Raising a lower bound with many small moment matrices: 6 electrons in 5 orbitals of carbamic acid with its C–O4 bond stretched to 1.90 Å

Carbamic acid (CH₃NO₂, SMILES NC(=O)O, with its heavy atoms numbered from the left), with its C–O4 bond stretched from 1.35 to 1.90 Å. It lies in the xy plane. Bond lengths in Å: C–O3 1.20. We keep 6 electrons in 5 atom-centred combinations of RHF/6-31G orbitals, and freeze the other 26. They are 1 = pz(C), 2 = pz(O3), 3 = p(O3), 4 = sp(C→O4), 5 = sp(O4→C).

Let a_p and b_p remove an up and a down electron from orbital p, and E_pq = a_p†a_q + b_p†b_q. Then H = Σ h_pq E_pq + ½ Σ (pq|rs) (E_pq E_rs − δ_qr E_ps) is defined by these rounded integrals, with h_pq = h_qp and (pq|rs) = (qp|rs) = (rs|pq). Any others are set to zero. That can drop small repulsion integrals. With that and the rounding, this H is only a model of the active space. Energies are in millihartree.
h11 = −2159, h22 = −2952, h33 = −2958, h44 = −2405, h55 = −1991, h12 = −184, h34 = −120, h45 = −177
(11|11) = 606, (11|22) = 359, (11|33) = 352, (11|44) = 574, (11|55) = 295, (22|22) = 802, (22|33) = 716, (22|44) = 349, (22|55) = 206, (33|33) = 790, (33|44) = 356, (33|55) = 211, (44|44) = 725, (44|55) = 382, (55|55) = 815
(12|12) = 6, (13|13) = 2, (14|14) = 49, (15|15) = 2, (23|23) = 40, (34|34) = 5, (45|45) = 10
(11|34) = −2, (11|35) = −2, (11|45) = −9, (22|34) = −3, (22|35) = 10, (22|45) = −8, (33|34) = −3, (33|35) = 11, (33|45) = −8, (44|12) = −2, (44|34) = −11, (44|35) = −2, (44|45) = 3, (55|12) = −3, (55|34) = −10, (55|35) = 13, (55|45) = −7
(12|34) = 3, (13|14) = −2, (14|23) = 3, (14|24) = −2, (34|45) = −2

E₀ is the lowest energy of this finite-basis H for 6 electrons with total spin 0. ⟨H⟩ is linear in the moments γ_pq = ⟨E_pq⟩ and Γ(pq|rs) = ⟨E_pq E_rs⟩ − δ_qr γ_ps, the spin-free one- and two-electron reduced density matrices (RDMs). As H is real, we can take the state to be real, with γ_pq = γ_qp and Γ(pq|rs) = Γ(rs|pq) = Γ(qp|sr). Minimizing ⟨H⟩ over all values of the moments that meet a chosen set of necessary conditions is a semidefinite program, and gives a lower bound (the variational 2-RDM method, or bootstrap).

Our operators are the excitations E_pq, the triplet excitations M_pq = √6 b_p†a_q, the singlet pairs S_pq = b_q a_p + b_p a_q, the triplet pairs T_pq = √6 a_q a_p, the hole pairs S† and T†, and c_p = √2 a_p and c†. The square roots only clear fractions. Averaging a state over all directions of its spin leaves γ and Γ unchanged, so we always do so, for trial states too. Then γ and Γ determine the averages of our operators' products, through ⟨a_p†a_q⟩ = γ_pq/2, ⟨a_p†b_r†b_s a_q⟩ = [2Γ(pq|rs) + Γ(ps|rq)]/6 and ⟨a_p†a_r†a_s a_q⟩ = [Γ(pq|rs) − Γ(ps|rq)]/6, and the same with a and b exchanged.

The N-representability conditions that we impose are:
- Sum rules, two for the number of electrons and one for the total spin: Σ γ_pp = 6, Σ_r Γ(pq|rr) = 5γ_pq and Σ_r Γ(pr|rq) = −γ_pq.
- The square O†O has ⟨O†O⟩ ≥ 0 for every real combination O of the operators in a chosen basis, so that their moment matrix ⟨A†B⟩ is positive semidefinite. It has a block for each type of operator, and the constant 1 counts as type E. Complete blocks give the P (S, T), Q (S†, T†) and G (E, M) conditions.

For a cubic operator O, the three-body terms cancel in the anticommutator {O†, O} = O†O + OO†, which we take as its square. So ⟨{O†, O}⟩ ≥ 0 is one more condition on the same moments (Erdahl). Cubic operators in the basis get blocks of their own, with entries ⟨{A†, B}⟩. The blocks Ec and Ma hold the products E_pq c_r (spin 1/2) and M_pq a_r (spin 3/2), and if complete they give the T2 condition. Sc and Ta hold S_pq c_r (spin 1/2) and T_pq a_r (spin 3/2), and give T1. Not all are independent, as S_pq c_r + S_qr c_p + S_rp c_q = 0.

This H is small enough to diagonalize, so we do that first. To make a trial state, we take the main kets of the exact lowest state, and optimize and round their amplitudes. This trial state, which we don't normalize, gives an upper bound. In its kets, pq creates the singlet pair a_p†b_q† + a_q†b_p†, and pp creates a_p†b_p†.
ψ = 500|22 33 45⟩ + 465|22 33 55⟩ + 422|12 33 45⟩ + 412|12 33 55⟩ + 300|22 34 55⟩ − 297|22 35 44⟩ + 235|22 33 44⟩ + 177|12 33 44⟩ + 174|11 33 55⟩ + 159|11 33 45⟩ + 155|12 34 55⟩ − 135|12 35 44⟩ + 93|22 44 55⟩ + 64|11 33 44⟩ + 41|11 34 55⟩ − 34|11 35 44⟩ + 30|12 44 55⟩ + 26|14 25 33⟩ + 14|11 22 35⟩ − 10|11 22 55⟩ + 10|14 23 55⟩ − 9|11 22 33⟩ − 8|33 44 55⟩ + 6|11 44 55⟩ − 5|11 22 45⟩
Its energy is U ≈ −9927.467, and its correlation energy, counted from the determinant of its most occupied natural orbitals, is 69. The orbitals hold 0.58, 1.42, 1.78, 0.92 and 1.30 electrons. By the gap we mean U minus the lower bound, and by a gain or loss a rise or fall of the lower bound. We also use E₀ to judge our progress and decide when to stop.

We start with every linear and quadratic operator in the basis. The bound is then −9929.120.

Small matrices are cheaper than large ones, so instead of enlarging that basis we now choose small sets of operators of one type, and require each set's own moment matrix to be positive semidefinite. Sets may overlap. A step can start a new set, extend one, or merge two, and its cost is the number of new entries below the diagonal. At each step we look for moves that would rule out the current minimizer, and shortlist them by cheap estimates that use ψ. We try each candidate by solving again, and keep the one that gains most for its cost. Those that we show or work through are picked afterwards: the best of each sort of move, and a random sample of the others. Choices are made before rounding, and ties or very near ties are broken arbitrarily. Gains, losses and computed bounds follow from the rounded gaps, so a very small gain or loss shows as zero. Moments, matrix entries, weights and other diagnostics are each rounded from unrounded values, so they can disagree in the last digits, or show as zero when small. Numbers are computed in floating point unless they are called proved. Proved bounds are rounded outwards, and the windows between them come from the printed numbers, as do percentages. By the minimizer we mean the optimal moments, taken near their analytic centre if they aren't unique.

Step 1, showing only what we keep:
step | gap | choice | cost | gain
1 | 1.653 | start {M41a2, M51a2} | 1 | 0.084

The dual solution is a certificate: it writes ⟨H⟩ as the bound plus nonnegative terms, such as weighted squares. A term's slack is its value in ψ, so the slacks add up to the gap and show where the bound, or ψ, falls short. In a tight certificate, an operator's square can therefore have a large weight only if the operator nearly annihilates ψ. A certificate's split into squares isn't unique, so squares that we quote in different places can come from different splits.

Step 2. The gap is 1.569. We try 18 candidates, and show 5.
Slack in each block or other part of the certificate, leaving out any that rounds to zero: E 0.62, M 0.28, S 0.13, S† 0.14, T† 0.37, Ma 0.03.
Terms with most slack, taking at most one from each block: the square of E44 + 0.92 E11 + 0.59 E55 − 2.33 + … with weight 202 has 0.33; the square of T12† + 0.14 T34† − 0.03 T45† + … with weight 74 has 0.19; the square of M45 + 0.91 M55 − 0.55 M54 − 0.45 M21 + … with weight 34 has 0.17.
The off-diagonal moments that lower the minimizer's energy most, relative to ψ, are Γ(14|41) = −0.287 (−0.266 in ψ; coefficient 49 in ⟨H⟩, counting every term with this moment), Γ(14|14) = −0.018 (−0.010 in ψ; coefficient 49 in ⟨H⟩) and Γ(33|35) = −0.328 (−0.324 in ψ; coefficient 22 in ⟨H⟩).
The minimizer has Γ(34|43) = −0.580 (−0.586 in ψ; coefficient 5 in ⟨H⟩). For A = M34a5, B = M54a5 and C = M21a5,
⟨{A†, A}⟩ = 3γ33 − 2Γ(33|44) − 2Γ(33|55) − Γ(34|43) − Γ(35|53) + Γ(44|55) − Γ(45|54) = 0.0201
⟨{A†, B}⟩ = 3γ35 − Γ(34|45) − 2Γ(35|44) − 3Γ(35|55) = 0.0810, ⟨{B†, B}⟩ = 3γ55 − Γ(44|55) − 2Γ(45|54) − 3Γ(55|55) = 0.311
⟨{A†, C}⟩ = −Γ(12|34) − 2Γ(14|32) = −0.040, ⟨{B†, C}⟩ = −Γ(12|54) − 2Γ(14|52) = −0.05, ⟨{C†, C}⟩ = 3γ22 − 2Γ(11|22) + Γ(11|55) − Γ(12|21) − Γ(15|51) − 2Γ(22|55) − Γ(25|52) = 1.10
So O = A − 0.26B + 0.02C has ⟨{O†, O}⟩ = −0.0016, against 0.0027 in ψ.
candidate | a violated O | ⟨{O†, O}⟩ | in ψ | cost | gain
add M31a2 to {M41a2, M51a2} | M41a2 − 0.8 M51a2 − 0.7 M31a2 | −0.0044 | 0.0036 | 2 | 0.028
start {E31c2, E32c1, E51c2, E52c1} | E52c1 − 0.8 E51c2 + 0.6 E32c1 − 0.5 E31c2 | −0.0064 | 0.014 | 6 | 0.032
start {E41c2, E42c1, E51c2, E52c1} | E41c2 − 0.9 E42c1 + 0.8 E52c1 − 0.6 E51c2 | −0.010 | 0.016 | 6 | 0.059
start {M21a2, M41a4} | M21a2 + 0.05 M41a4 | −0.00086 | 0.0024 | 1 | 0.006
start {M21a5, M34a5, M54a5} | M34a5 − 0.26 M54a5 + 0.02 M21a5 | −0.0016 | 0.0027 | 3 | 0.010
We add M31a2 to {M41a2, M51a2}.

Step 3. The gap is 1.541. We try 18 candidates, and show 7.
candidate | a violated O | ⟨{O†, O}⟩ | in ψ | cost | gain
add M11a5 to {M31a2, M41a2, M51a2} | M41a2 − 0.5 M51a2 + 0.02 M11a5 | −0.00039 | 0.0019 | 3 | 0.011
start {E31c2, E32c1, E51c2, E52c1} | E52c1 − 0.8 E51c2 + 0.6 E32c1 − 0.5 E31c2 | −0.0089 | 0.014 | 6 | 0.062
start {M11a2, M21a2, M51a5} | M21a2 − 0.7 M11a2 − 0.06 M51a5 | −0.0064 | 0.0041 | 3 | 0.058
start {M21a2, M31a3, M51a5} | M21a2 − 0.06 M51a5 − 0.04 M31a3 | −0.0012 | 0.0030 | 3 | 0.009
start {M22a4, M43a4, M53a4, M54a5} | M53a4 + 0.3 M43a4 − 0.3 M54a5 − 0.04 M22a4 | −0.0031 | 0.0041 | 6 | 0.026
start {M53a4, M53a5} | M53a4 − 0.44 M53a5 | −0.0014 | 0.0034 | 1 | 0.005
start {S11c2, S44c1, S45c1, S55c1} | S11c2 + 0.2 S44c1 − 0.14 S55c1 + 0.11 S45c1 | −0.0054 | 0.0074 | 6 | 0.021
We start {M11a2, M21a2, M51a5}.

Step 4. The gap is 1.483. We try 18 candidates, and show 8.
The minimizer has Γ(11|12) = 0.187 (0.190 in ψ; coefficient 0 in ⟨H⟩) and Γ(11|22) = 0.512 (0.503 in ψ). For A = M21a2, B = M11a2, C = M51a5 and D = M31a5,
⟨{A†, A}⟩ = 3γ22 − Γ(11|22) − 2Γ(12|21) − 3Γ(22|22) = 0.00533
⟨{A†, B}⟩ = 3γ12 − 3Γ(11|12) − 3Γ(12|22) = 0.00161, ⟨{B†, B}⟩ = 3γ11 − 3Γ(11|11) − Γ(11|22) − 2Γ(12|21) = 0.0069
⟨{A†, C}⟩ = −Γ(22|55) − 2Γ(25|52) = 0.0807, ⟨{B†, C}⟩ = −Γ(12|55) − 2Γ(15|52) = −0.032, ⟨{C†, C}⟩ = 3γ55 − Γ(11|55) − 2Γ(15|51) − 3Γ(55|55) = 1.71
⟨{A†, D}⟩ = −Γ(22|35) − 2Γ(23|52) = 0.028, ⟨{B†, D}⟩ = −Γ(12|53) − 2Γ(13|52) = −0.011, ⟨{C†, D}⟩ = 3γ35 − 2Γ(11|35) − Γ(13|51) − 3Γ(35|55) = −0.06, ⟨{D†, D}⟩ = 3γ33 − 2Γ(11|33) + Γ(11|55) − Γ(13|31) − Γ(15|51) − 2Γ(33|55) − Γ(35|53) = 1.24
So O = A − 0.5B − 0.06C − 0.03D has ⟨{O†, O}⟩ = −0.0011, against 0.0032 in ψ.
candidate | a violated O | ⟨{O†, O}⟩ | in ψ | cost | gain
add M31a3 to {M11a2, M21a2, M51a5} | M21a2 − 0.5 M11a2 − 0.07 M51a5 − 0.06 M31a3 | −0.0019 | 0.0032 | 3 | 0.034
add M31a5 to {M11a2, M21a2, M51a5} | M21a2 − 0.5 M11a2 − 0.06 M51a5 − 0.03 M31a5 | −0.0011 | 0.0032 | 3 | 0.021
add M32a4 to {M11a2, M21a2, M51a5} | M21a2 − 0.4 M11a2 − 0.05 M51a5 − 0.03 M32a4 | −0.0013 | 0.0024 | 3 | 0.029
add M32a5 to {M11a2, M21a2, M51a5} | M21a2 − 0.6 M11a2 − 0.07 M51a5 + 0.03 M32a5 | −0.00051 | 0.0036 | 3 | 0.008
start {M22a4, M43a4, M53a4, M54a5} | M53a4 + 0.3 M43a4 − 0.3 M54a5 − 0.04 M22a4 | −0.0030 | 0.0041 | 6 | 0.033
start {M53a4, M53a5} | M53a4 − 0.44 M53a5 | −0.0010 | 0.0034 | 1 | 0.003
start {S35c4, S45c3, S55c3} | S55c3 + 0.7 S35c4 − 0.63 S45c3 | −0.0056 | 0.0079 | 3 | 0.018
start {S44c3, S44c5, S55c3, S55c4} | S55c4 + 0.9 S44c5 + 0.3 S44c3 − 0.2 S55c3 | −0.0088 | 0.0078 | 6 | 0.033
We add M31a3 to {M11a2, M21a2, M51a5}.

Step 5. The gap is 1.449. We try 19 candidates, and show 6.
The minimizer has Γ(44|55) = 0.942 (0.939 in ψ) and Γ(34|43) = −0.579 (−0.586 in ψ; coefficient 5 in ⟨H⟩). For A = M53a4, B = M43a4 and C = M54a5,
⟨{A†, A}⟩ = 3γ55 + Γ(33|44) − 2Γ(33|55) − Γ(34|43) − Γ(35|53) − 2Γ(44|55) − Γ(45|54) = 0.2945
⟨{A†, B}⟩ = 3γ45 − 2Γ(33|45) − Γ(34|53) − 3Γ(44|45) = −0.6625, ⟨{B†, B}⟩ = 3γ44 − Γ(33|44) − 2Γ(34|43) − 3Γ(44|44) = 1.493
⟨{A†, C}⟩ = Γ(34|45) − Γ(35|44) + 3Γ(35|55) = 0.2944, ⟨{B†, C}⟩ = Γ(34|55) + 2Γ(35|54) = −0.645, ⟨{C†, C}⟩ = 3γ55 − Γ(44|55) − 2Γ(45|54) − 3Γ(55|55) = 0.310
So O = A + 0.34B − 0.25C has ⟨{O†, O}⟩ = −0.0016, against 0.0036 in ψ.
candidate | a violated O | ⟨{O†, O}⟩ | in ψ | cost | gain
add M11a4 to {M31a2, M41a2, M51a2} | M41a2 − 0.9 M51a2 − 0.7 M31a2 − 0.02 M11a4 | −0.00042 | 0.0032 | 3 | 0.004
add M21a3 to {M31a2, M41a2, M51a2} | M41a2 − 0.8 M51a2 − 0.6 M31a2 + 0.02 M21a3 | −0.00035 | 0.0030 | 3 | 0.004
add M52a4 to {M11a2, M21a2, M31a3, M51a5} | M21a2 − 0.4 M11a2 − 0.1 M51a5 − 0.07 M31a3 + 0.05 M52a4 | −0.00062 | 0.0030 | 4 | 0.013
start {M43a4, M53a4, M54a5} | M53a4 + 0.34 M43a4 − 0.25 M54a5 | −0.0016 | 0.0036 | 3 | 0.007
start {S11c2, S44c2, S45c2, S55c2} | S11c2 + 0.06 S44c2 + 0.03 S45c2 − 0.03 S55c2 | −0.0010 | 0.0024 | 6 | 0.001
start {S35c4, S45c3, S55c3} | S55c3 + 0.7 S35c4 − 0.63 S45c3 | −0.0065 | 0.0079 | 3 | 0.023
We start {S35c4, S45c3, S55c3}.

Step 6. The gap is 1.426. We try 18 candidates, and show 7.
For A = S55c3, B = S35c4, C = S45c3 and D = S13c2,
⟨{A†, A}⟩ = 8 − 4γ33 − 8γ55 + 4Γ(33|55) + 4Γ(55|55) = 2.33184
⟨{A†, B}⟩ = 2γ45 + 2Γ(34|53) − 2Γ(45|55) = −1.39698, ⟨{B†, B}⟩ = 4 − 2γ33 − 2γ44 − 2γ55 + Γ(33|44) + 2Γ(33|55) + 2Γ(35|53) + Γ(44|55) = 1.0184
⟨{A†, C}⟩ = −4γ45 + 2Γ(33|45) + 4Γ(45|55) = 2.14398, ⟨{B†, C}⟩ = −2 + γ33 + γ44 + γ55 − Γ(33|55) + Γ(34|43) − Γ(35|53) − Γ(44|55) − Γ(45|54) = −1.08046, ⟨{C†, C}⟩ = 4 − 2γ33 − 2γ44 − 2γ55 + Γ(33|44) + Γ(33|55) + 2Γ(44|55) + 2Γ(45|54) = 2.2005
⟨{A†, D}⟩ = −2Γ(15|25) = −0.0054, ⟨{B†, D}⟩ = Γ(15|24) = 0.0127, ⟨{C†, D}⟩ = −Γ(14|25) − Γ(15|24) = −0.025, ⟨{D†, D}⟩ = 4 − 2γ11 − 2γ22 − 2γ33 + Γ(11|22) + 2Γ(11|33) + 2Γ(13|31) + Γ(22|33) = 0.52
So O = A + 0.7B − 0.63C − 0.04D has ⟨{O†, O}⟩ = −0.00069, against 0.0078 in ψ.
candidate | a violated O | ⟨{O†, O}⟩ | in ψ | cost | gain
add S12c3 to {S35c4, S45c3, S55c3} | S55c3 + 0.7 S35c4 − 0.63 S45c3 + 0.02 S12c3 | −0.00071 | 0.0078 | 3 | 0.005
add S13c2 to {S35c4, S45c3, S55c3} | S55c3 + 0.7 S35c4 − 0.63 S45c3 − 0.04 S13c2 | −0.00069 | 0.0078 | 3 | 0.005
add S23c1 to {S35c4, S45c3, S55c3} | S55c3 + 0.7 S35c4 − 0.63 S45c3 − 0.04 S23c1 | −0.00070 | 0.0079 | 3 | 0.005
add S33c5 to {S35c4, S45c3, S55c3} | S55c3 − 0.7 S45c3 + 0.55 S35c4 − 0.06 S33c5 | −0.0010 | 0.0073 | 3 | 0.008
add S55c4 to {S35c4, S45c3, S55c3} | S55c3 − 0.8 S45c3 + 0.78 S35c4 + 0.42 S55c4 | −0.0067 | 0.0044 | 3 | 0.048
start {M22a4, M43a4, M53a4, M54a5} | M53a4 + 0.3 M43a4 − 0.3 M54a5 − 0.04 M22a4 | −0.0034 | 0.0041 | 6 | 0.036
start {M53a4, M53a5} | M53a4 − 0.44 M53a5 | −0.0014 | 0.0034 | 1 | 0.004
We add S55c4 to {S35c4, S45c3, S55c3}.

Step 7. The gap is 1.378. We try 18 candidates, and show 5.
The minimizer has Γ(44|55) = 0.943 (0.939 in ψ) and Γ(34|43) = −0.580 (−0.586 in ψ; coefficient 5 in ⟨H⟩). For A = M53a4, B = M43a4, C = M54a5 and D = M22a4,
⟨{A†, A}⟩ = 3γ55 + Γ(33|44) − 2Γ(33|55) − Γ(34|43) − Γ(35|53) − 2Γ(44|55) − Γ(45|54) = 0.2910
⟨{A†, B}⟩ = 3γ45 − 2Γ(33|45) − Γ(34|53) − 3Γ(44|45) = −0.6606, ⟨{B†, B}⟩ = 3γ44 − Γ(33|44) − 2Γ(34|43) − 3Γ(44|44) = 1.491
⟨{A†, C}⟩ = Γ(34|45) − Γ(35|44) + 3Γ(35|55) = 0.2929, ⟨{B†, C}⟩ = Γ(34|55) + 2Γ(35|54) = −0.644, ⟨{C†, C}⟩ = 3γ55 − Γ(44|55) − 2Γ(45|54) − 3Γ(55|55) = 0.311
⟨{A†, D}⟩ = −Γ(22|35) − 2Γ(23|52) = 0.025, ⟨{B†, D}⟩ = −Γ(22|34) − 2Γ(23|42) = 0.00, ⟨{C†, D}⟩ = Γ(22|55) + 2Γ(25|52) = −0.08, ⟨{D†, D}⟩ = 3γ22 − 3Γ(22|22) − Γ(22|44) − 2Γ(24|42) = 1.43
So O = A + 0.3B − 0.3C − 0.03D has ⟨{O†, O}⟩ = −0.0047, against 0.0038 in ψ.
candidate | a violated O | ⟨{O†, O}⟩ | in ψ | cost | gain
add M42a5 to {M11a2, M21a2, M31a3, M51a5} | M11a2 − M21a2 + 0.1 M51a5 + 0.08 M31a3 + 0.06 M42a5 | −0.0016 | 0.0032 | 4 | 0.022
add S11c5 to {S35c4, S45c3, S55c3, S55c4} | S55c3 + 0.77 S35c4 − 0.76 S45c3 + 0.38 S55c4 − 0.03 S11c5 | −0.0015 | 0.0033 | 4 | 0.012
start {E41c2, E42c1, E52c2} | E41c2 − 0.7 E42c1 + 0.2 E52c2 | −0.0028 | 0.0076 | 3 | 0.015
start {M22a4, M43a4, M53a4, M54a5} | M53a4 + 0.3 M43a4 − 0.3 M54a5 − 0.03 M22a4 | −0.0047 | 0.0038 | 6 | 0.049
start {M53a4, M53a5} | M53a4 − 0.44 M53a5 | −0.0027 | 0.0034 | 1 | 0.013
We start {M53a4, M53a5}.

Step 8. The gap is 1.365. We try 18 candidates, and show 5.
The minimizer has Γ(34|43) = −0.581 (−0.586 in ψ; coefficient 5 in ⟨H⟩). For A = M53a4, B = M53a5 and C = M12a3,
⟨{A†, A}⟩ = 3γ55 + Γ(33|44) − 2Γ(33|55) − Γ(34|43) − Γ(35|53) − 2Γ(44|55) − Γ(45|54) = 0.2928
⟨{A†, B}⟩ = Γ(33|45) − Γ(34|53) − 3Γ(45|55) = 0.6606, ⟨{B†, B}⟩ = 3γ55 − Γ(33|55) − 2Γ(35|53) − 3Γ(55|55) = 1.491
⟨{A†, C}⟩ = Γ(12|45) + 2Γ(15|42) = −0.051, ⟨{B†, C}⟩ = Γ(12|55) + 2Γ(15|52) = 0.031, ⟨{C†, C}⟩ = 3γ11 − 2Γ(11|22) − 2Γ(11|33) − Γ(12|21) − Γ(13|31) + Γ(22|33) − Γ(23|32) = 2.30
So O = A − 0.44B + 0.03C has ⟨{O†, O}⟩ = −0.0017, against 0.0029 in ψ.
candidate | a violated O | ⟨{O†, O}⟩ | in ψ | cost | gain
add M11a3 to {M53a4, M53a5} | M53a4 − 0.44 M53a5 + 0.04 M11a3 | −0.0021 | 0.0030 | 2 | 0.023
add M12a3 to {M53a4, M53a5} | M53a4 − 0.44 M53a5 + 0.03 M12a3 | −0.0017 | 0.0029 | 2 | 0.020
add S13c2 to {S35c4, S45c3, S55c3, S55c4} | S55c3 + 0.77 S35c4 − 0.76 S45c3 + 0.36 S55c4 − 0.05 S13c2 | −0.0011 | 0.0033 | 4 | 0.010
start {E41c2, E42c1, E52c2} | E41c2 − 0.7 E42c1 + 0.2 E52c2 | −0.0034 | 0.0076 | 3 | 0.017
start {M22a4, M43a4, M53a4, M54a5} | M53a4 + 0.3 M43a4 − 0.3 M54a5 − 0.03 M22a4 | −0.0026 | 0.0038 | 6 | 0.036
We add M11a3 to {M53a4, M53a5}.

Step 9. The gap is 1.342. We try 21 candidates, and show 4.
candidate | a violated O | ⟨{O†, O}⟩ | in ψ | cost | gain
add M54a5 to {M11a3, M53a4, M53a5} | M53a4 − 0.37 M53a5 − 0.18 M54a5 + 0.03 M11a3 | −0.0010 | 0.0026 | 3 | 0.015
add S12c3 to {S35c4, S45c3, S55c3, S55c4} | S55c3 + 0.77 S35c4 − 0.76 S45c3 + 0.37 S55c4 + 0.03 S12c3 | −0.0013 | 0.0036 | 4 | 0.013
add S23c1 to {S35c4, S45c3, S55c3, S55c4} | S55c3 + 0.77 S35c4 − 0.76 S45c3 + 0.37 S55c4 − 0.05 S23c1 | −0.0013 | 0.0034 | 4 | 0.013
start {E41c2, E42c1, E52c2} | E41c2 − 0.7 E42c1 + 0.2 E52c2 | −0.0035 | 0.0076 | 3 | 0.018
We start {E41c2, E42c1, E52c2}.

Step 10. The gap is 1.324. We try 21 candidates, and show 5.
The minimizer has Γ(24|42) = −0.637 (−0.650 in ψ; coefficient 0 in ⟨H⟩) and Γ(11|44) = 0.478 (0.474 in ψ). For A = M41a2 and B = M12a4,
⟨{A†, A}⟩ = 3γ44 + Γ(11|22) − 2Γ(11|44) − Γ(12|21) − Γ(14|41) − 2Γ(22|44) − Γ(24|42) = 0.0011
⟨{A†, B}⟩ = 3Γ(14|14) = −0.055, ⟨{B†, B}⟩ = 3γ11 − 2Γ(11|22) − 2Γ(11|44) − Γ(12|21) − Γ(14|41) + Γ(22|44) − Γ(24|42) = 1.54
So O = A + 0.04B has ⟨{O†, O}⟩ = −0.00084, against 0.0016 in ψ.
candidate | a violated O | ⟨{O†, O}⟩ | in ψ | cost | gain
add E14c2 to {E41c2, E42c1, E52c2} | E41c2 − 0.74 E42c1 + 0.16 E52c2 + 0.03 E14c2 | −0.0015 | 0.0061 | 3 | 0.017
add E31c2 to {E41c2, E42c1, E52c2} | E41c2 − 0.7 E42c1 + 0.2 E52c2 − 0.06 E31c2 | −0.0012 | 0.0067 | 3 | 0.012
add S12c3 to {S35c4, S45c3, S55c3, S55c4} | S55c3 + 0.76 S35c4 − 0.76 S45c3 + 0.36 S55c4 + 0.03 S12c3 | −0.0013 | 0.0036 | 4 | 0.015
add S13c2 to {S35c4, S45c3, S55c3, S55c4} | S55c3 + 0.76 S35c4 − 0.76 S45c3 + 0.36 S55c4 − 0.05 S13c2 | −0.0014 | 0.0033 | 4 | 0.015
start {M12a4, M41a2} | M41a2 + 0.04 M12a4 | −0.00084 | 0.0016 | 1 | 0.004
We add E14c2 to {E41c2, E42c1, E52c2}.

Step 11. The gap is 1.307. We try 21 candidates, and show 6.
The minimizer has Γ(44|44) = 0.3083 (0.3115 in ψ). For A = S55c4, B = S44c5 and C = S35c4,
⟨{A†, A}⟩ = 8 − 4γ44 − 8γ55 + 4Γ(44|55) + 4Γ(55|55) = 0.4839
⟨{A†, B}⟩ = 4γ45 − 4Γ(44|45) − 4Γ(45|55) = −0.4329, ⟨{B†, B}⟩ = 8 − 8γ44 − 4γ55 + 4Γ(44|44) + 4Γ(44|55) = 0.4356
⟨{A†, C}⟩ = −4γ35 + 2Γ(35|44) + 4Γ(35|55) = −0.5696, ⟨{B†, C}⟩ = 2γ34 − 2Γ(34|44) − 2Γ(34|55) − 2Γ(35|54) = 0.3735, ⟨{C†, C}⟩ = 4 − 2γ33 − 2γ44 − 2γ55 + Γ(33|44) + 2Γ(33|55) + 2Γ(35|53) + Γ(44|55) = 1.021
So O = A + 0.75B + 0.3C has ⟨{O†, O}⟩ = −0.0022, against 0.0057 in ψ.
candidate | a violated O | ⟨{O†, O}⟩ | in ψ | cost | gain
add M21a3 to {M11a3, M53a4, M53a5} | M53a4 − 0.44 M53a5 − 0.04 M21a3 + 0.03 M11a3 | −0.00071 | 0.0026 | 3 | 0.011
add M41a2 to {M11a3, M53a4, M53a5} | M53a4 + 0.8 M41a2 − 0.45 M53a5 + 0.05 M11a3 | −0.0012 | 0.0029 | 3 | 0.014
add S23c1 to {S35c4, S45c3, S55c3, S55c4} | S55c3 + 0.76 S35c4 − 0.76 S45c3 + 0.37 S55c4 − 0.05 S23c1 | −0.0012 | 0.0035 | 4 | 0.014
add S44c5 to {S35c4, S45c3, S55c3, S55c4} | S55c4 + 0.75 S44c5 + 0.3 S35c4 | −0.0022 | 0.0057 | 4 | 0.015
start {M12a4, M41a2} | M41a2 + 0.03 M12a4 | −0.00080 | 0.0011 | 1 | 0.004
start {S35c4, S44c5, S55c4} | S55c4 + 0.75 S44c5 + 0.3 S35c4 | −0.0022 | 0.0057 | 3 | 0.005
We add M41a2 to {M11a3, M53a4, M53a5}.

Step 12. The gap is 1.293. We try 20 candidates, and show 6.
candidate | a violated O | ⟨{O†, O}⟩ | in ψ | cost | gain
add E12c4 to {E14c2, E41c2, E42c1, E52c2} | E41c2 − 0.75 E42c1 + 0.15 E52c2 + 0.06 E14c2 + 0.03 E12c4 | −0.0012 | 0.0057 | 4 | 0.017
add M11a4 to {M11a3, M41a2, M53a4, M53a5} | M53a4 + 0.7 M41a2 − 0.45 M53a5 + 0.05 M11a3 + 0.02 M11a4 | −0.00076 | 0.0025 | 4 | 0.015
add M33a4 to {M11a3, M41a2, M53a4, M53a5} | M53a4 − 0.36 M53a5 − 0.2 M33a4 + 0.03 M11a3 | −0.00065 | 0.0021 | 4 | 0.018
add S12c3 to {S35c4, S45c3, S55c3, S55c4} | S55c3 − 0.77 S45c3 + 0.76 S35c4 + 0.37 S55c4 + 0.03 S12c3 | −0.0013 | 0.0036 | 4 | 0.016
start {S35c4, S44c3, S44c5, S55c4} | S55c4 + 0.9 S44c5 + 0.26 S35c4 + 0.1 S44c3 | −0.0058 | 0.0047 | 6 | 0.022
start {S35c4, S44c5, S55c4} | S55c4 + 0.75 S44c5 + 0.3 S35c4 | −0.0030 | 0.0057 | 3 | 0.009
We add M33a4 to {M11a3, M41a2, M53a4, M53a5}.

Step 13. The gap is 1.275. We try 21 candidates, and show 5.
candidate | a violated O | ⟨{O†, O}⟩ | in ψ | cost | gain
add M32a5 to {M11a2, M21a2, M31a3, M51a5} | M21a2 − 0.08 M31a3 − 0.05 M32a5 − 0.04 M51a5 | −0.00039 | 0.0020 | 4 | 0.010
add M22a3 to {M11a3, M33a4, M41a2, M53a4, M53a5} | M53a4 − 0.38 M53a5 + 0.37 M11a3 + 0.34 M22a3 − 0.16 M33a4 | −0.00052 | 0.0019 | 5 | 0.014
add M22a4 to {M11a3, M33a4, M41a2, M53a4, M53a5} | M53a4 + 0.7 M41a2 − 0.38 M53a5 − 0.15 M33a4 + 0.04 M11a3 − 0.02 M22a4 | −0.00076 | 0.0017 | 5 | 0.016
add S44c5 to {S35c4, S45c3, S55c3, S55c4} | S55c4 + 0.7 S44c5 + 0.3 S35c4 | −0.0035 | 0.0050 | 4 | 0.021
start {S44c3, S44c5, S55c3, S55c4} | S55c4 + 0.9 S44c5 + 0.24 S44c3 − 0.2 S55c3 | −0.0064 | 0.0077 | 6 | 0.019
We add S44c5 to {S35c4, S45c3, S55c3, S55c4}.

Steps 14 to 18, showing only what we keep:
step | gap | choice | cost | gain
14 | 1.254 | add S33c5 to {S35c4, S44c5, S45c3, S55c3, S55c4} | 5 | 0.024
15 | 1.230 | add M12a4 to {M31a2, M41a2, M51a2} | 3 | 0.020
16 | 1.210 | add E12c4 to {E14c2, E41c2, E42c1, E52c2} | 4 | 0.017
17 | 1.193 | add S12c3 to {S33c5, S35c4, S44c5, S45c3, S55c3, S55c4} | 6 | 0.021
18 | 1.172 | add S22c3 to {S12c3, S33c5, S35c4, S44c5, S45c3, S55c3, S55c4} | 7 | 0.023

We stop here to keep the program small. We end with 5 sets and 60 entries, for which the bound is −9928.616 and the gap is 1.149:
set | loss if removed
E12c4, E14c2, E41c2, E42c1, E52c2 | 0.048
M11a2, M21a2, M31a3, M51a5 | 0.035
M11a3, M33a4, M41a2, M53a4, M53a5 | 0.088
M12a4, M31a2, M41a2, M51a2 | 0.027
S12c3, S22c3, S33c5, S35c4, S44c5, S45c3, S55c3, S55c4 | 0.245
Merging all the sets of each type would take 104 entries and leave a gap of 1.127.

Completing every cubic block would leave a gap of 0.029.

The sum-of-squares certificate for the conditions that we chose, rounded to rational numbers and verified in exact arithmetic, proves E₀ ≥ −9928.617. These are some of its main squares:
weight | operator | slack
213 | E44 + 0.92 E11 + 0.54 E55 − 2.4 + … | 0.32
23 | M45 + 0.94 M55 − 0.67 M54 − 0.47 M44 + … | 0.08
25 | M53a4 − 0.38 M53a5 + 0.28 M41a2 − 0.16 M33a4 + … | 0.05
17 | S55c3 − 0.88 S45c3 + 0.5 S35c4 − 0.25 S44c5 + … | 0.04
15 | E41c2 − 0.76 E42c1 + 0.14 E52c2 + 0.05 E14c2 + … | 0.08
6.3 | S55c4 + 0.9 S44c5 + 0.55 S35c4 + 0.2 S45c3 + … | 0.02
To see why S45c3 and S55c3 go together, note that S45c3|12 33 45⟩ = S55c3|12 33 55⟩ and S45c3|14 25 33⟩ = −0.5 S55c3|12 33 55⟩. In ψ, |12 33 45⟩, |14 25 33⟩ and |12 33 55⟩ have amplitudes 422, 26 and 412, so they cancel in S45c3 − 0.99 S55c3. Its square averages to 0.23 in ψ, against 2.2 for S45c3 alone.
Note that E41c2|12 33 55⟩ = E42c1|12 33 55⟩. So this ket of ψ is annihilated by E41c2 − E42c1. Its square averages to 0.015 in ψ, against 0.45 for E41c2 alone.
Note that S44c5|22 35 44⟩ = S55c4|22 34 55⟩. These kets have amplitudes −297 and 300 in ψ, so they cancel in S44c5 + 0.99 S55c4. Its square averages to 0.071 in ψ, against 0.44 for S44c5 alone.

With the trial state, we have proved −9928.617 ≤ E₀ ≤ −9927.467, a window of 1.150, or 1.7% of ψ's correlation energy. Our earlier diagonalization gave E₀ ≈ −9927.480, so the lower bound is off by 1.137 and the upper by 0.013.